Lehmann's bounds on three ¹Σ⁺ levels of LiHeH₂⁵⁺ (line, R = 1.25 bohr)

Two electrons move in the continuum around fixed nuclei: Li, H(1), H(2) and He lie on a line in that order, with spacing R, where R = 1.25. In atomic units Ĥ = h₁ + h₂ + 1/r₁₂, with h = −∇²/2 − 3/r_Li − 1/r_H(1) − 1/r_H(2) − 2/r_He. Energies omit the nuclear repulsion, 1/1.25 + 2/1.25 + 3/1.25 + 2/2.5 + 3/2.5 + 6/3.75 = 8.4. The point group is C∞v, of whose rotations about the z axis only multiples of 45° are used to sort the states. In the sector ¹Σ⁺ (totally symmetric), the levels are E₀ ≤ E₁ ≤ …, with each multiplet counted once. Enclose the lowest few together.

Energy bounds are rounded outwards (lower ones and ρ down, upper ones up), and certified gaps are rounded up. Heights above E₀ and their percentages come from the printed bounds.

The states of h below −1.48 are counted by the eigenvalues above 1 of its Birman–Schwinger kernel. Expanding that in 1540 Sturmians, with a bound on the rest, shows that eigenvalue number 18 is at most 0.976, so there are only 17: 7×σ + 4×π + δ. Gaussian orbitals |i⟩ approximate those, and 3×σ + 2×π more allow for correlation. Bounds on their residuals prove h ≥ Σ eᵢ|i⟩⟨i| − 1.48(1 − P), where P projects on all 24. These are the main ones used below, with their radius about the centre of charge, their mean inverse distance from each kind of centre (which shows where they sit) and their e:

orbital | √⟨r²⟩ | ⟨1/r_Li⟩ | ⟨1/r_H(1)⟩ | ⟨1/r_H(2)⟩ | ⟨1/r_He⟩ | e
1σ | 1.65 | 2.96 | 0.85 | 0.41 | 0.27 | −6.267
2σ | 1.80 | 0.38 | 0.67 | 1.13 | 1.46 | −4.223
3σ | 1.54 | 0.71 | 1.22 | 0.78 | 0.93 | −3.713
4σ | 1.8 | 0.64 | 0.83 | 1.06 | 0.85 | −2.653
5σ | 2.6 | 0.79 | 0.52 | 0.37 | 0.26 | −2.332
6σ | 2.7 | 0.44 | 0.50 | 0.49 | 0.44 | −1.961

Without repulsion a configuration has its bare energy, the sum of its e. A state with an electron outside P is only known to lie above −6.267 − 1.48 = −7.747, a ceiling on every bound from these orbitals. Bazley's projection restores part of the repulsion: by Cauchy–Schwarz, 1/r₁₂ is at least the operator that is (Q r₁₂ Q)⁻¹ on a set Q of configurations and 0 elsewhere, so that replacement lowers every level.

Alone in Q, a configuration is lifted by 1/⟨r₁₂⟩, which is less than its true ⟨1/r₁₂⟩, while the others stay at their bare energies. The lowest few are:

sector | configuration | bare | ⟨r₁₂⟩ | bare + 1/⟨r₁₂⟩ | ⟨1/r₁₂⟩
¹Σ⁺ | (1σ)² | −6.267 − 6.267 = −12.534 | 0.7428 | −11.19 | 1.85
¹Σ⁺ | 1σ 2σ | −6.267 − 4.223 = −10.490 | 3.060 | −10.16 | 0.391
¹Σ⁺ | 1σ 3σ | −6.267 − 3.713 = −9.980 | 2.151 | −9.52 | 0.722
¹Σ⁺ | 1σ 4σ | −6.267 − 2.653 = −8.920 | 2.410 | −8.51 | 0.657
¹Σ⁺ | 1σ 5σ | −6.267 − 2.332 = −8.599 | 1.878 | −8.07 | 0.745
¹Σ⁺ | (2σ)² | −4.223 − 4.223 = −8.446 | 1.442 | −7.75 | 0.966
¹Σ⁺ | 1σ 6σ | −6.267 − 1.961 = −8.228 | 3.068 | −7.90 | 0.425

That projection supplies a ρ ≤ Eₙ. Take the lowest n Ritz functions ψ of K correlated Gaussians, with upper bounds λ and residuals r = (Ĥ − λ)ψ. If their matrix of (Ĥ − x)(Ĥ − ρ) has k negative eigenvalues, then at least k levels lie between x and ρ, so Eₙ₋ₖ > x. That is Lehmann's bound. Even with half its kinetic energy, h is certified to stay above −13. So with T the electrons' kinetic energy and any s > 0, Ĥ + c ≥ (T + s)/2 for c = 26 + s/2. Dividing the product by Ĥ + c gives a weighted bound, in which (ρ + c)μ takes the place of ‖r‖² when x is near λ, for a certified μ ≥ 2⟨r|(T + s)⁻¹|r⟩. For comparison, "one by one" estimates the gap from applying that to single functions from the top down, each taking as its ρ the better of the result for the level above and Bazley's bound on it.

¹Σ⁺ has 10·11/2 (σ⊗σ) + 6·7/2 (π⊗π) + 1·2/2 (δ⊗δ) = 77 configurations. With Q made from the lowest orbitals:

orbitals | size of Q | E₀ ≥ | E₁ ≥ | E₂ ≥ | E₃ ≥
1 | 1 | −11.188 | −10.490 | −9.980 | −8.920
2 | 3 | −11.185 | −10.160 | −9.980 | −8.920
3 | 6 | −11.167 | −10.149 | −9.412 | −8.920
5 | 7 | −11.164 | −10.149 | −9.411 | −8.920
7 | 16 | −11.131 | −10.148 | −9.369 | −8.398
12 | 25 | −11.122 | −10.147 | −9.366 | −8.397
17 | 39 | −11.119 | −10.147 | −9.364 | −8.391
19 | 56 | −11.106 | −10.146 | −9.355 | −8.337
24 | 77 | −11.005 | −10.145 | −9.344 | −8.323

Take n = 3, ρ = −8.323, s = 5 and c = 28.5. In brackets is each Ritz value's gap to its weighted lower bound, with both rounded outwards:

K | λ₀ | λ₁ | λ₂ | seconds
12 | −10.776 (1.756) | −10.037 (1.929) | −9.197 (2.378) | 0.6
24 | −10.837 (0.223) | −10.108 (0.600) | −9.261 (1.275) | 1.4
48 | −10.847 (0.052) | −10.132 (0.094) | −9.294 (0.234) | 3.3
96 | −10.8498 (0.0059) | −10.1358 (0.0151) | −9.299 (0.034) | 11
192 | −10.85014 (0.00054) | −10.1363 (0.0015) | −9.2997 (0.0035) | 36
384 | −10.850166 (0.000068) | −10.13638 (0.00014) | −9.29978 (0.00038) | 140

At K = 384, the certified gaps compare with the estimates from the matrix's diagonal alone:

level | ‖r‖²/(ρ − λ) | unweighted gap | μ(ρ + c)/(ρ − λ) | weighted gap | one by one
E₀ | 0.538/2.527166 ≈ 0.21 | 0.22 | 8.40×10⁻⁶·20.177/2.527166 ≈ 6.7×10⁻⁵ | 0.000068 | 0.00022
E₁ | 0.466/1.81338 ≈ 0.26 | 0.26 | 1.24×10⁻⁵·20.177/1.81338 ≈ 0.00014 | 0.00014 | 0.00028
E₂ | 0.461/0.97678 ≈ 0.47 | 0.48 | 1.79×10⁻⁵·20.177/0.97678 ≈ 0.00037 | 0.00038 | 0.00037

level | leading configurations (uncertified) | best enclosure | height above E₀
E₀ | (1σ)² 95% | [−10.850234, −10.850166] | —
E₁ | 1σ 2σ 93%, 1σ 3σ 5% | [−10.13652, −10.13638] | [0.713646, 0.713854] (±0.015%)
E₂ | 1σ 3σ 84%, 1σ 4σ 8% | [−9.30016, −9.29978] | [1.550006, 1.550454] (±0.014%)